Rotating before bounding: the Majorana–Hubbard model on a graph of six sites and seven bonds

The γᵢ are Hermitian, with γᵢγⱼ + γⱼγᵢ = 2δᵢⱼ, and act on 8 states, of both fermion parities. A string is a Hermitian product such as iγ₁γ₂, and squares to 1. Enclose the lowest eigenvalue E₀ of
  (a) H = 3iγ₁γ₂ + 3iγ₁γ₃ + 3iγ₂γ₄ + 3iγ₃γ₄ + 3iγ₃γ₅ + 3iγ₄γ₅ + 3iγ₄γ₆ + γ₁γ₂γ₃γ₄
  (b) H = iγ₁γ₂ + iγ₁γ₃ − 2iγ₂γ₄ − iγ₃γ₄ − iγ₃γ₅ − 2iγ₄γ₅ − iγ₄γ₆ + 2γ₁γ₂γ₃γ₄

Bounds, including intermediate ones, are rounded outwards (lower ones down, upper ones up). Percentages come from the rounded numbers as printed.

(a) A sum Σ aP of mutually anticommuting strings squares to Σ a², so it is at least −√(Σ a²). Splitting the terms into such groups,
  3iγ₁γ₂ + 3iγ₁γ₃ ≥ −√(9 + 9) = −3√2
  3iγ₂γ₄ + 3iγ₃γ₄ + 3iγ₄γ₅ + 3iγ₄γ₆ ≥ −√(9 + 9 + 9 + 9) = −6
  γ₁γ₂γ₃γ₄ + 3iγ₃γ₅ ≥ −√(1 + 9) = −√10
and E₀ ≥ −6 − 3√2 − √10 ≥ −13.4050.

A unitary U = exp(iθG/2) keeps the spectrum but changes this bound, so G and θ can be chosen to improve it. A string P that anticommutes with G becomes U†PU = cP + i·sPG, where c = cos θ and s = sin θ. G = iγ₁γ₄ with c = 0.6, s = −0.8 sends
  3iγ₁γ₂ → (9i/5)γ₁γ₂ − (12i/5)γ₂γ₄, 3iγ₁γ₃ → (9i/5)γ₁γ₃ − (12i/5)γ₃γ₄, 3iγ₂γ₄ → (9i/5)γ₂γ₄ + (12i/5)γ₁γ₂, 3iγ₃γ₄ → (9i/5)γ₃γ₄ + (12i/5)γ₁γ₃, 3iγ₄γ₅ → (9i/5)γ₄γ₅ − (12i/5)γ₁γ₅, 3iγ₄γ₆ → (9i/5)γ₄γ₆ − (12i/5)γ₁γ₆
and gives H′ = (21i/5)γ₁γ₂ − (3i/5)γ₂γ₄ + (21i/5)γ₁γ₃ − (3i/5)γ₃γ₄ + 3iγ₃γ₅ + (9i/5)γ₄γ₅ − (12i/5)γ₁γ₅ + (9i/5)γ₄γ₆ − (12i/5)γ₁γ₆ + γ₁γ₂γ₃γ₄.

Grouping again,
  (21i/5)γ₁γ₂ + (21i/5)γ₁γ₃ − (12i/5)γ₁γ₅ − (12i/5)γ₁γ₆ ≥ −6.842
  −(3i/5)γ₂γ₄ − (3i/5)γ₃γ₄ + (9i/5)γ₄γ₆ ≥ −1.99
  γ₁γ₂γ₃γ₄ + 3iγ₃γ₅ + (9i/5)γ₄γ₅ ≥ −3.639
so E₀ ≥ −12.471.

For an upper bound, use the original H and start from the state with iγ₁γ₂ = iγ₃γ₅ = iγ₄γ₆ = −1. Apply U in turn for
  G = iγ₄γ₅, c₁ = 4/5, s₁ = −3/5
  G = iγ₃γ₄, c₂ = 15/17, s₂ = 8/17
  G = iγ₂γ₆, c₃ = 12/13, s₃ = 5/13
  G = iγ₃γ₆, c₄ = 24/25, s₄ = −7/25
Only products of the fixed strings have nonzero means in the starting state, so ⟨iγ₁γ₂⟩ = −c₃ = −12/13, ⟨iγ₁γ₃⟩ = s₃s₄ = −7/65, ⟨iγ₂γ₄⟩ = −c₁c₂s₃ = −60/221, ⟨iγ₃γ₄⟩ = s₁c₄ − c₁c₂c₃s₄ = −10872/27625, ⟨iγ₃γ₅⟩ = −c₁c₂c₄ − s₁c₃s₄ = −23004/27625, ⟨iγ₄γ₅⟩ = −c₁s₂ = −32/85, ⟨iγ₄γ₆⟩ = −c₁c₂c₃c₄ − s₁s₄ = −21921/27625, ⟨γ₁γ₂γ₃γ₄⟩ = s₁c₃c₄ − c₁c₂s₄ = −9228/27625. This gives ⟨H⟩ = 3·(−12/13) + 3·(−7/65) + 3·(−60/221) + 3·(−10872/27625) + 3·(−23004/27625) + 3·(−32/85) + 3·(−21921/27625) − 9228/27625 ≤ −11.4296.

Hence −12.471 ≤ E₀ ≤ −11.4296, a gap of 9.1% of the trial energy's depth below the spectrum's mean (at 0). Numerically (uncertified) E₀ ≈ −11.6501, so the lower bound has 79% of the slack.

(b) Grouping the terms,
  iγ₁γ₂ + iγ₁γ₃ ≥ −√(1 + 1) = −√2
  −2iγ₂γ₄ − iγ₃γ₄ − 2iγ₄γ₅ − iγ₄γ₆ ≥ −√(4 + 1 + 4 + 1) = −√10
  2γ₁γ₂γ₃γ₄ − iγ₃γ₅ ≥ −√(4 + 1) = −√5
and E₀ ≥ −√2 − √5 − √10 ≥ −6.8126.

G = iγ₁γ₄ with c = 0.6, s = 0.8 sends
  iγ₁γ₂ → (3i/5)γ₁γ₂ + (4i/5)γ₂γ₄, iγ₁γ₃ → (3i/5)γ₁γ₃ + (4i/5)γ₃γ₄, −2iγ₂γ₄ → −(6i/5)γ₂γ₄ + (8i/5)γ₁γ₂, −iγ₃γ₄ → −(3i/5)γ₃γ₄ + (4i/5)γ₁γ₃, −2iγ₄γ₅ → −(6i/5)γ₄γ₅ − (8i/5)γ₁γ₅, −iγ₄γ₆ → −(3i/5)γ₄γ₆ − (4i/5)γ₁γ₆
and gives H′ = (11i/5)γ₁γ₂ − (2i/5)γ₂γ₄ + (7i/5)γ₁γ₃ + (i/5)γ₃γ₄ − iγ₃γ₅ − (6i/5)γ₄γ₅ − (8i/5)γ₁γ₅ − (3i/5)γ₄γ₆ − (4i/5)γ₁γ₆ + 2γ₁γ₂γ₃γ₄.

Grouping again,
  (11i/5)γ₁γ₂ + (7i/5)γ₁γ₃ − (8i/5)γ₁γ₅ − (4i/5)γ₁γ₆ ≥ −3.163
  −(2i/5)γ₂γ₄ + (i/5)γ₃γ₄ − (3i/5)γ₄γ₆ ≥ −0.749
  2γ₁γ₂γ₃γ₄ − iγ₃γ₅ − (6i/5)γ₄γ₅ ≥ −2.538
so E₀ ≥ −6.45.

For an upper bound, use the original H and start from the uniform mixture with iγ₁γ₃ = −1, iγ₂γ₄ = 1. Apply U in turn for
  G = iγ₂γ₅, c₁ = 15/17, s₁ = −8/17
  G = γ₁γ₂γ₄γ₅, c₂ = 24/25, s₂ = −7/25
  G = iγ₂γ₆, c₃ = 24/25, s₃ = −7/25
Then ⟨iγ₁γ₂⟩ = ⟨iγ₃γ₄⟩ = 0, ⟨iγ₁γ₃⟩ = −c₂ = −24/25, ⟨iγ₂γ₄⟩ = c₁c₃ = 72/85, ⟨iγ₃γ₅⟩ = −c₁s₂ = 21/85, ⟨iγ₄γ₅⟩ = −s₁ = 8/17, ⟨iγ₄γ₆⟩ = −c₁s₃ = 21/85, ⟨γ₁γ₂γ₃γ₄⟩ = −c₁c₂c₃ = −1728/2125. This gives ⟨H⟩ = −24/25 − 2·(72/85) − 21/85 − 2·(8/17) − 21/85 + 2·(−1728/2125) ≤ −5.7157.

Hence −6.45 ≤ E₀ ≤ −5.7157, a gap of 13% of the trial energy's depth below the spectrum's mean (at 0). Numerically E₀ ≈ −5.8704, so the lower bound has 79% of the slack.